Partition function of an Ising spin glass on a sawtooth ring of 5 triangles

Spins σ = ±1 on sites a to j have H = −ΣJσσ′ over 15 bonds.
J = 1: bc, cd, de, eg, ij
J = −1: ac, ce, ef, gh, gi
J = 2: fg, hi
J = −2: ab, ai, aj
Bound ln Z at kT = 2.

Bounds are rounded outwards (lower ones down, upper ones up), and the gaps between them come from the printed numbers.

As a trial state, keep only the tree ab, ac, ai, aj, ce, de, fg, gi, hi. Correlations multiply along it, with t₁ = tanh(1/2) = 0.4621 and t₂ = tanh(1) = 0.7616, so the other bonds' J⟨σσ⟩ are: bc via a, t₁t₂; cd via e, −t₁²; ef via caig, −t₁³t₂²; eg via cai, t₁³t₂; gh via i, t₁t₂; ij via a, t₂². Gibbs–Bogoliubov adds (−t₁² + 2t₁t₂ + t₂² + t₁³t₂ − t₁³t₂²)/T to 10 ln 2 + 5 ln cosh(1) + 4 ln cosh(1/2), so ln Z ≥ 10.124. Retuning the tree's correlations gives 10.374, with gi moving most, to −0.75.

If a random tree contains each bond with probability ρ, then H is the mean of tree models with couplings J/ρ, and convexity bounds ln Z from above. With the two trees
ab, ac, aj, ce, de, ef, gh, hi, ij
ab, ai, aj, bc, cd, eg, fg, gi, hi
equally likely, ln Z ≤ 10 ln 2 + 8 ln cosh(1) + ln cosh(2) ≤ 11.727. Weighting all spanning trees by Π|J| makes ρ = |J| times the effective resistance: it runs from about 0.47 on ac to about 0.77 on ab. The unrounded values give 11.696.

Any n sites can hold Σρ ≤ n − 1, and within that limit the best ρ evens out |J|/ρ. Taking the densest part each time, and then contracting it, gives ai, aj, ij, with Σ|J| = 5 for two tree bonds; then ab, ac, bc, ce, ef, eg, fg, gh, gi, hi, with Σ|J| = 13 for six tree bonds; then cd, de, with Σ|J| = 2 for one tree bond. So ln Z ≤ 10 ln 2 + 2 ln cosh(5/4) + 6 ln cosh(13/12) + ln cosh(1) ≤ 11.629, whatever the signs.

Splitting Z by the relative signs of some spins merges them into one, which feels the sum of their fields. Each line bounds one branch's ln Z with its own best ρ, after any constant ΣJσσ′/T among the merged spins.
f = g: field −h − i; 1 + 9 ln 2 + 2 ln cosh(5/4) + 4 ln cosh(1) + 2 ln cosh(3/4) ≤ 10.7615
f = −g: field −2e + h + i; −1 + 9 ln 2 + 2 ln cosh(5/4) + 5 ln cosh(11/10) + ln cosh(1) ≤ 9.5033
f = g = h: field i; 1/2 + 8 ln 2 + 2 ln cosh(5/4) + 2 ln cosh(1) + 2 ln cosh(3/4) + ln cosh(1/2) ≤ 8.8209
f = g = −h: field −3i; 3/2 + 8 ln 2 + ln cosh(3/2) + 2 ln cosh(5/4) + 2 ln cosh(1) + 2 ln cosh(3/4) ≤ 10.5562
f = −g = h: field −2e + 3i; −1/2 + 8 ln 2 + ln cosh(3/2) + 2 ln cosh(5/4) + 3 ln cosh(7/6) + ln cosh(1) ≤ 9.3042
f = −g = −h: field −2e − i; −3/2 + 8 ln 2 + 2 ln cosh(5/4) + 5 ln cosh(1) ≤ 7.4856
f = g = h = a: field −2b − c − i − 2j; 1/2 + 7 ln 2 + 4 ln cosh(1) + 2 ln cosh(3/4) ≤ 7.604
f = g = h = −a: field 2b + c + 3i + 2j; 1/2 + 7 ln 2 + 2 ln cosh(3/2) + 2 ln cosh(1) + 2 ln cosh(3/4) ≤ 8.448
f = g = −h = a: field −2b − c − 5i − 2j; 3/2 + 7 ln 2 + ln cosh(5/2) + ln cosh(3/2) + 2 ln cosh(1) + 2 ln cosh(3/4) ≤ 10.406
f = g = −h = −a: field 2b + c − i + 2j; 3/2 + 7 ln 2 + 4 ln cosh(1) + 2 ln cosh(3/4) ≤ 8.604
f = −g = h = a: field −2b − c − 2e + i − 2j; −1/2 + 7 ln 2 + 3 ln cosh(7/6) + 3 ln cosh(1) ≤ 7.352
f = −g = h = −a: field 2b + c − 2e + 5i + 2j; −1/2 + 7 ln 2 + ln cosh(5/2) + ln cosh(3/2) + 3 ln cosh(7/6) + ln cosh(1) ≤ 9.154
f = −g = −h = a: field −2b − c − 2e − 3i − 2j; −3/2 + 7 ln 2 + 2 ln cosh(3/2) + 3 ln cosh(7/6) + ln cosh(1) ≤ 7.195
f = −g = −h = −a: field 2b + c − 2e + i + 2j; −3/2 + 7 ln 2 + 3 ln cosh(7/6) + 3 ln cosh(1) ≤ 6.352
The table sums Z over these branches and those of further splits, giving each its own retuned tree for the lower bound. The spins are picked greedily for the upper bound, in an untimed search. Gaps are relative to ln Z − 10 ln 2, which by enumeration is 3.643.
spins merged | ln Z ≥ | ln Z ≤ | gap | time
fg | 10.431 | 11.012 | 16% | 0.07 s
fgh | 10.454 | 10.968 | 14% | 0.1 s
fgha | 10.461 | 10.970 | 14% | 0.2 s
fghac | 10.488 | 10.894 | 11% | 0.4 s
fghacd | 10.568 | 10.619 | 1.4% | 0.6 s
fghacdi | 10.574 | 10.575 | 0.027% | 0.09 s

Of five rings of 3 bonds, cde and efg are frustrated. Enumeration gives the levels −16 (×6), −14 (×4), −12 (×14), −10 (×42), … and ln Z = 10.574. Bethe's choice ρ = 1 gives 10.302, which the bounds already show to be too low. At other temperatures, without branching, ln Z is bounded as follows.
T | tree ≥ | exact | reweighted ≤
8 | 7.13 | 7.17 | 7.28
4 | 7.78 | 7.91 | 8.26
1 | 17.66 | 17.93 | 20.81
1/2 | 33.42 | 33.80 | 40.70